Three electrons on a sphere around a monopole

Three electrons move on a continuous sphere of radius R = 5 bohr, pierced evenly by three flux quanta (all Landau levels, no Zeeman term). In units of R and ħ²/mR², and with kinetic momenta π, H = Σ½πᵢ² + ΣV over three pairs, with V = 5/r along the chord r. E is the lowest level with S = 1/2, L = 3/2.

Bounds are rounded outwards (lower ones down, upper ones up). Gaps come from the printed numbers.

Shells l = 3/2, 5/2, 7/2, 9/2, … have energies 0.75, 3.25, 6.75, 11.25, … This symmetry first occurs in the configuration (3/2)³, and has 1, 3, 4, 2, 1, 6, 1, … multiplets at kinetic energies 2.25, 4.75, 7.25, 8.25, 9.75, 10.75, 12.75, … So r ≤ 2 gives E ≥ 2.25 + 3 × 2.5 = 9.75.

In Legendre polynomials 1/r = ΣPₖ and r = 4/3 − (4/5)P₁ − (4/21)P₂ − (4/45)P₃ − … By exchange symmetry and angular momentum J, that state and the first of some other symmetries have these numbers of pairs.
pair | J | ⟨1/r⟩ = ⟨P₀⟩ + ⟨P₁⟩ + … | ⟨r⟩ | S = 1/2, L = 3/2 | S = 3/2, L = 3/2 | S = 1/2, L = 1/2 | S = 1/2, L = 5/2
(3/2)², antisymmetric | 0 | 1 − 3/5 + 1/5 − 1/35 = 4/7 | 16/9 | 5/4 | 1/2 | 0 | 0
(3/2)², antisymmetric | 2 | 1 − 3/25 − 3/25 − 1/175 = 132/175 | 2288/1575 | 1/4 | 5/2 | 3/2 | 3/2
(3/2)², symmetric | 1 | 1 − 11/25 + 1/25 + 3/175 = 108/175 | 176/105 | 9/20 | 0 | 3/2 | 7/10
(3/2)², symmetric | 3 | 1 + 9/25 + 1/25 + 1/1225 = 1716/1225 | 2288/2205 | 21/20 | 0 | 0 | 4/5
For S = 1/2, L = 3/2, first order is 2.25 + 5 × (0.7143 + 0.1886 + 0.2777 + 1.4709), so E ≤ 15.508. Bazley's V ≥ Π(ΠV⁻¹Π)⁻¹Π, with Π projecting on this configuration, puts 1/⟨r⟩ for ⟨1/r⟩, giving 2.25 + 5 × (0.7031 + 0.1721 + 0.2685 + 1.0119) ≈ 13.028, but the untouched levels start at 4.75, so only that much is proved.

Projecting V + c on all products under a kinetic cut leaves the others above cut − 3c. For example 1/(V + 7.4) ≈ 0.0863 − 0.0230P₁ − 0.0136P₂ − 0.00897P₃ − … Against Rayleigh–Ritz there, relative to the Coulomb shift 10.8:
cut | multiplets | c | lower | upper | gap | time
7.25 | 4 | 0 | 7.250 | 13.500 | 58% | 20 ms
10.75 | 11 | 0 | 10.750 | 13.101 | 22% | 70 ms
15.25 | 26 | 0.7 | 13.024 | 13.047 | 0.21% | 0.12 s
23.25 | 54 | 3.4 | 13.028 | 13.043 | 0.14% | 0.32 s
35.25 | 120 | 7.4 | 13.0314 | 13.0391 | 0.071% | 2.9 s
At the last cut c = 0 would give 13.0295. Altogether 13.0314 ≤ E ≤ 13.0391. In the trial state's main configurations, the projected (and trial) state has weight 0.731 (0.724) in (3/2)³, 0.215 (0.220) in (3/2)²(5/2), 0.047 (0.049) in (3/2)(5/2)², 0.004 (0.004) in (3/2)(5/2)(7/2) and 0.002 (0.002) in (3/2)²(7/2), and its pairs average P₁ ≈ −0.326 (−0.327), P₂ ≈ −0.029 (−0.031) and P₃ ≈ 0.019 (0.020).

The same method encloses those other symmetries' lowest levels.
symmetry | first in | first order | lowest level | against E
S = 3/2, L = 3/2 | (3/2)³ | 2.25 + 5 × (0.2857 + 1.8857) ≈ 13.107 | [12.5235, 12.5254] | 0.5060 to 0.5156 below
S = 1/2, L = 1/2 | (3/2)³ | 2.25 + 5 × (1.1314 + 0.9257) ≈ 12.536 | [12.1971, 12.2000] | 0.8314 to 0.8420 below
S = 1/2, L = 5/2 | (3/2)³ | 2.25 + 5 × (1.1314 + 0.4320 + 1.1207) ≈ 15.671 | [13.2637, 13.2709] | 0.2246 to 0.2395 above